Spectral gap of a quantum graph with nine vertices and 15 wires

The wires are AD, CF, EF, EG, EH, HI of length 1; BC, BF, DE of length 2; AB, AE, CI, DG, GH, GI of length 3. The Hamiltonian is −d²/dx², with ψ continuous and outgoing slopes that add up to zero at each vertex, so λ₁ = 0. Bound the gap λ₂. How far does it fall when a wire is cut at its midpoint?

Bounds are rounded outwards (lower ones down, upper ones up). Percentages and ratios come from the printed bounds.

No single cut disconnects the graph, so rearrangement compares it with a ring of the same length 30: λ₂ ≥ π²/225 ≥ 0.0438.

From above, take ψ linear on each wire, with A = 2, B = 10, C = 7, D = −1, E = −2, F = 5, G = −6, H = −5, I = −5.

wire | ℓ | ∫ψ′² | ∫ψ | ∫ψ²
AB | 3 | 64/3 | 18 | 124
AD | 1 | 9 | 1/2 | 1
AE | 3 | 16/3 | 0 | 4
BC | 2 | 9/2 | 17 | 146
BF | 2 | 25/2 | 15 | 350/3
CF | 1 | 4 | 6 | 109/3
CI | 3 | 48 | 3 | 39
DE | 2 | 1/2 | −3 | 14/3
DG | 3 | 25/3 | −21/2 | 43
EF | 1 | 49 | 3/2 | 19/3
EG | 1 | 16 | −4 | 52/3
EH | 1 | 9 | −7/2 | 13
GH | 3 | 1/3 | −33/2 | 91
GI | 3 | 1/3 | −33/2 | 91
HI | 1 | 0 | −5 | 25
all | 30 | 1129/6 | 2 | 2275/3

With its mean removed, λ₂ ≤ (1129/6)/(2275/3 − 2²/30) = 5645/22746 ≤ 0.2482.

On all such functions, ∫ψ′² − 0.24∫ψ² has the diagonal (1.107, 0.7733, 1.353, 1.353, 3.193, 2.18, 1.2, 1.933, 1.107) and the off-diagonals −1.04 for ℓ = 1, −0.58 for ℓ = 2 and −0.4533 for ℓ = 3. Of its pivots 1.11, 0.588, 0.781, −0.159, 12.5, 3.05, 0.688, 0.965, 0.186, one is negative, so these functions' gap exceeds 0.24. The rest of a general ψ vanishes at the vertices, adds its energy without a cross term, and costs at least π²/9. By Cauchy–Schwarz, 1/λ₂ ≤ 1/0.24 + 9/π², so λ₂ ≥ 0.1969. Dividing the wires into equal elements, the same two arguments give:

length | nodes | lower | upper | width/upper | time
1 | 24 | 0.2187 | 0.2237 | 2.2% | 2 ms
1/2 | 54 | 0.2194 | 0.2207 | 0.59% | 3 ms
1/4 | 114 | 0.21959 | 0.21990 | 0.14% | 9 ms
1/8 | 234 | 0.219633 | 0.219710 | 0.035% | 40 ms

On a wire of length ℓ, a solution of energy k² is fixed by its end values, which allows an exact count. The number of levels below k² is Σ⌊kℓ/π⌋ plus the number of negative Gaussian pivots of the vertex matrix with diagonal Σ cot kℓ and off-diagonals −1/sin kℓ.

Here every kℓ is below π, so only the pivots count.

k | pivots, A to I | count
0.46866 | 2.31, 1.19, 1.58, −0.692, 18.0, 5.61, 1.32, 1.73, 0.00039 | 1
0.46867 | 2.31, 1.19, 1.58, −0.693, 18.0, 5.61, 1.32, 1.73, −0.00041 | 2

The count alone gives 0.2196421 ≤ λ₂ ≤ 0.2196516, and its lower bound is 5.0 times the first one.

A cut only removes a constraint, so it cannot raise λ₂. The same count is repeated for each wire.

cut | trial ψ at its vertices | new λ₂ ≥ | new λ₂ ≤ | change of midpoint
CI | 7, −5 | 0.13257 | 0.13258 | −40%
AB | 2, 10 | 0.12845 | 0.12846 | −42%
EF | −2, 5 | 0.10039 | 0.10040 | −54%
BF | 10, 5 | 0.18202 | 0.18203 | −17%
DG | −1, −6 | 0.17371 | 0.17372 | −21%
AE | 2, −2 | 0.18329 | 0.18330 | −17%
EG | −2, −6 | 0.16797 | 0.16798 | −24%
AD | 2, −1 | 0.14870 | 0.14871 | −32%
BC | 10, 7 | 0.18440 | 0.18441 | −16%
EH | −2, −5 | 0.16157 | 0.16158 | −26%
CF | 7, 5 | 0.19371 | 0.19372 | −12%
DE | −1, −2 | 0.20004 | 0.20005 | −8.9%
GH | −6, −5 | 0.21843 | 0.21845 | −0.55%
GI | −6, −5 | 0.20493 | 0.20494 | −6.7%
HI | −5, −5 | 0.18687 | 0.18688 | −15%

Among these, the largest fall is 54%, for EF.